Bounds on the magnetization curve of the spin-1 Heisenberg antiferromagnet on the square-hexagon-dodecagon lattice, J = (1, 2/3, 3/4)

Spins 1 sit on the infinite square-hexagon-dodecagon lattice (4.6.12). Its 2D cell has twelve sites (A1 to A12), and A10(−1,1) is A10 shifted by (−1,1) cells. Each cell's 18 bonds form three symmetry classes:
class 1, J₁ = 1: A1–A4, A2–A3, A5–A6, A7–A9, A8–A11, A10–A12 (making dimers)
class 2, J₂ = 2/3: A1–A2, A3–A4, A5–A11, A6–A8, A7–A10, A9–A12 (making dimers)
class 3, J₃ = 3/4: A1–A5, A2–A10(−1,1), A3–A8(0,1), A4–A9, A6–A7, A11–A12(−1,0) (making dimers)
H = Σ J Sᵢ·Sⱼ − h Σ Sᶻᵢ counts each bond once, with ħ = 1. Bound the ground-state energy per site e at every h ≥ 0, and the field h* at which all spins become polarized.

Decimal bounds and ranges are rounded outwards (lower ends down, upper ends up). Gaps and the trial energy's size come from the rounded bounds.

Let c₁, c₂, c₃ be the mean of ⟨S·S⟩ over each class, and m that of ⟨Sᶻ⟩. Then e = (1/2)c₁ + (1/3)c₂ + (3/8)c₃ − hm. A piece with total spin T has Tᶻ ≤ T, so any rising line under its levels, plotted against T, is an operator inequality in Tᶻ. Averaged over the piece's symmetry copies, it holds for these means in any state. S₁, S₂, … are a piece's spins as listed, and a sum of spins shares its letter with its quantum number.

The bond A1–A4 has levels −2, −1, 1 at T = 0, 1, 2, so c₁ ≥ max[−2, 2m − 2, 4m − 3].
The bond A1–A2 likewise gives c₂ ≥ max[−2, 2m − 2, 4m − 3].
The bond A1–A5 likewise gives c₃ ≥ max[−2, 2m − 2, 4m − 3].
(a) On the square {A1, A3, A2, A4} (opposite corners first), K = S₁+S₂, L = S₃+S₄ and T = K+L give K·L = (1/2)T(T+1) − (1/2)L(L+1) − (1/2)K(K+1). Its lowest level for each T is −6, −5, −3, 0, 4 at T = 0, 1, 2, 3, 4, and Tᶻ averages to 4m. So
  2c₁ + 2c₂ ≥ max[−6, 4m − 6, 8m − 7, 12m − 9, 16m − 12].
(b) On the three-arm star {A1, A2, A4, A5}, K = S₂+S₃+S₄ and T = S₁+K give S₁·K = (1/2)T(T+1) − (1/2)K(K+1) − 1. Its lowest level for each T is −2, −3, −4, −1, 3 at T = 0, 1, 2, 3, 4, and Tᶻ averages to 4m. So
  c₁ + c₂ + c₃ ≥ max[−4, 12m − 10, 16m − 13].

Minimizing e under these, with c₁ ≤ 1, c₂ ≤ 1, c₃ ≤ 1 and |m| ≤ 1, gives a broken line:
h | optimal c₁, c₂, c₃ | optimal m | e ≥
0 to 5/12 | −2, 0, −2 | 0 | −7/4
5/12 to 29/12 | −3/2, −1, −3/2 | 1/4 | −79/48 − (1/4)h
29/12 to 25/6 | −1, −1/2, −1 | 1/2 | −25/24 − (1/2)h
25/6 to 29/6 | 0, 0, 0 | 3/4 | −(3/4)h
above 29/6 | 1, 1, 1 | 1 | 29/24 − h
As e is concave in h, and its slope is at least −1, only the corners need proof, each by a positive combination of the inequalities:
  h = 0: e = (1/6)c₁ + (1/24)c₃ + (1/3)(c₁ + c₂ + c₃) ≥ −1/3 − 1/12 − 4/3 = −7/4
  h = 5/12: e = (1/6)(c₁ − 2m) + (1/24)(c₃ − 2m) + (1/3)(c₁ + c₂ + c₃) ≥ −1/3 − 1/12 − 4/3 = −7/4
  h = 29/12: e = (1/6)(c₁ − 2m) + (3/8)(c₃ − 2m) + (1/3)(c₁ + c₂ − 4m) ≥ −1/3 − 3/4 − 7/6 = −9/4
  h = 25/6: e = (1/6)(c₁ − 4m) + (3/8)(c₃ − 4m) + (1/3)(c₁ + c₂ − 6m) ≥ −1/2 − 9/8 − 3/2 = −25/8
  h = 29/6: e = (1/2)(c₁ − 4m) + (1/3)(c₂ − 4m) + (3/8)(c₃ − 4m) ≥ −3/2 − 1 − 9/8 = −29/8

Trial states give upper bounds. In the cone state the spins have azimuth 0° at A1, 180° at A2, 0° at A3, 180° at A4, 180° at A5, 0° at A6, 180° at A7, 180° at A8, 0° at A9, 0° at A10, 0° at A11, 180° at A12 in every cell, and one polar angle θ. So e ≤ −(29/24) sin²θ + (29/24) cos²θ − h cos θ, which is least at cos θ = (6/29)h, up to 1.
State 1 has all spins up: c₁ = 1, c₂ = 1, c₃ = 1 and m = 1, so e ≤ 29/24 − h.

The pieces are added one at a time below. Gaps are relative to 1.208, the size of the trial energy at h = 0. The last column is what the inequalities allow once e is at most the trial energy, before that is rounded.
h | e ≥ from bonds | with (a) | with (b) | e ≤ | gap | m over its saturated value
0 | −2.417 | −2.084 | −1.750 | −1.208 (cone) | 45% | ≤ 0.44
1 | −2.417 | −2.084 | −1.896 | −1.311 (cone) | 48% | ≤ 0.58
2 | −2.417 | −2.146 | −2.146 | −1.622 (cone) | 43% | ≤ 0.70
3 | −2.709 | −2.542 | −2.542 | −2.139 (cone) | 33% | 0.15 to 0.82
4 | −3.209 | −3.042 | −3.042 | −2.863 (cone) | 15% | 0.38 to 0.92

Above h = 29/6 the lower bound equals the polarized state's energy, so h* ≤ 29/6 < 4.834. The cone is lower than that state up to h = 29/6. So h* = 29/6 exactly.